A sum of squares for two coupled anharmonic coordinates

(a) A particle in two dimensions has H = −∇² + V with V = x⁴/4 + y⁴/4 − xy²/2 + y²/4 (ħ²/2m = 1). E₀ is its lowest energy. Enclose E₀ between a sum of squares and a Gaussian.
(b) As in (a), with V = x⁴/4 + y⁴/2 − xy²/2 + y²/4.
(c) As in (a), with V = x⁴/4 + 9y⁴ − xy²/2 + y²/4.

Bounds are rounded outwards (lower ones down, upper ones up). Gaps and percentages come from the rounded numbers as printed.

(a) For any real vector field W, H = ΣAᵢ†Aᵢ + U with Aᵢ = ∂ᵢ + Wᵢ and U = V + div W − |W|². So E₀ ≥ min U.

W = (x/2, y/2) has div W = 1 and |W|² = x²/4 + y²/4, so
  U = x⁴/4 + y⁴/4 − xy²/2 − x²/4 + 1
    = (1/4)(x² − y²/2 − 1/2)² + (3/16)(y² − 1)² + (1/4)(xy − y)² + 3/4
and E₀ ≥ 3/4 = 0.75.

W = (x/2 − 1/8, y/2) has div W = 1 and |W|² = x²/4 + y²/4 − x/8 + 1/64, so
  U = x⁴/4 + y⁴/4 − xy²/2 − x²/4 + x/8 + 63/64
    = (1/4)(x² − y²/4 − 3/4)² + (15/64)(y² − 8x/15 − 7/15)² + (1/8)(xy − y)² + (7/120)(x + 1/14)² + 355/448
and E₀ ≥ 355/448 > 0.792.

W = (3x/5 − 2y²/5, 3y/5) has div W = 6/5 and |W|² = 4y⁴/25 − 12xy²/25 + 9x²/25 + 9y²/25, so
  U = x⁴/4 + 9y⁴/100 − xy²/50 − 9x²/25 − 11y²/100 + 6/5
    = (1/4)(x² − y²/25 − 18/25)² + (56/625)(y² − 3/4)² + (1/50)(xy − y/2)² + y²/200 + 51/50
and E₀ ≥ 51/50 = 1.02.

Upper bound. Let ψ² be Gaussian with variances (α, β) and mean (x₀, 0), so that its kinetic energy is 1/(4α) + 1/(4β). Here ⟨V⟩ = x₀⁴/4 + 3x₀²α/2 + 3α²/4 + 3β²/4 − x₀β/2 + β/4. With α = 1/2, β = 1/2 and x₀ = 1/4, E₀ ≤ (1/2 + 1/2) + (241/1024 + 3/16 − 1/16 + 1/8) = 1521/1024 < 1.486.

So 1.020 ≤ E₀ ≤ 1.486, a gap of 32% of the zero-point energy. Numerically (uncertified) E₀ ≈ 1.4372. On the same scale the lower bounds 0.750, 0.792 and 1.020 miss it by 48%, 45% and 29%, and the upper by 3.4%.

(b) W = (x/2, y/2) has div W = 1 and |W|² = x²/4 + y²/4, so
  U = x⁴/4 + y⁴/2 − xy²/2 − x²/4 + 1
    = (1/4)(x² − y²/2 − 1/2)² + (7/16)(y² − 3/7)² + (1/4)(xy − y)² + 6/7
and E₀ ≥ 6/7 > 0.85.

W = (x/2 − 1/8, 3y/4) has div W = 5/4 and |W|² = x²/4 + 9y²/16 − x/8 + 1/64, so
  U = x⁴/4 + y⁴/2 − xy²/2 − x²/4 − 5y²/16 + x/8 + 79/64
    = (1/4)(x² − 9/10)² + (1/2)(y² − x/2 − 5/16)² + (3/40)(x − 5/24)² + 4703/4800
and E₀ ≥ 4703/4800 > 0.97.

W = (3x/5 − 2y²/5, 4y/5) has div W = 7/5 and |W|² = 4y⁴/25 − 12xy²/25 + 9x²/25 + 16y²/25, so
  U = x⁴/4 + 17y⁴/50 − xy²/50 − 9x²/25 − 39y²/100 + 7/5
    = (1/4)(x² − 37/50)² + (17/50)(y² − x/34 − 39/68)² + (33/3400)(x − 13/22)² + 63133/55000
and E₀ ≥ 63133/55000 > 1.14.

Upper bound. Here ⟨V⟩ = x₀⁴/4 + 3x₀²α/2 + 3α²/4 + 3β²/2 − x₀β/2 + β/4. With α = 3/5, β = 2/5 and x₀ = 1/5, E₀ ≤ (5/12 + 5/8) + (383/1250 + 6/25 − 1/25 + 1/10) = 24721/15000 < 1.65.

So 1.14 ≤ E₀ ≤ 1.65, a gap of 32% of the zero-point energy. Numerically (uncertified) E₀ ≈ 1.598. On the same scale the lower bounds 0.85, 0.97 and 1.14 miss it by 47%, 39% and 29%, and the upper by 3.3%.

(c) W = (2x/3, 2y/3) has div W = 4/3 and |W|² = 4x²/9 + 4y²/9, so
  U = x⁴/4 + 9y⁴ − xy²/2 − 4x²/9 − 7y²/36 + 4/3
    = (1/4)(x² − y² − 8/9)² + (35/4)(y² − 16/315)² + (1/2)(xy − y/2)² + y²/8 + 1052/945
and E₀ ≥ 1052/945 > 1.11.

W = (x/2, 2y) has div W = 5/2 and |W|² = x²/4 + 4y², so
  U = x⁴/4 + 9y⁴ − xy²/2 − x²/4 − 15y²/4 + 5/2
    = (1/4)(x² − y²/2 − 1/2)² + (143/16)(y² − 3/13)² + (1/4)(xy − y)² + 51/26
and E₀ ≥ 51/26 > 1.96.

Upper bound. Here ⟨V⟩ = x₀⁴/4 + 3x₀²α/2 + 3α²/4 + 27β² − x₀β/2 + β/4. With α = 1/2, β = 1/6 and x₀ = 0, E₀ ≤ (1/2 + 3/2) + (3/16 + 3/4 + 1/24) = 143/48 < 2.98.

So 1.96 ≤ E₀ ≤ 2.98, a gap of 35% of the zero-point energy. Numerically (uncertified) E₀ ≈ 2.914. On the same scale the lower bounds 1.11 and 1.96 miss it by 62% and 33%, and the upper by 2.3%.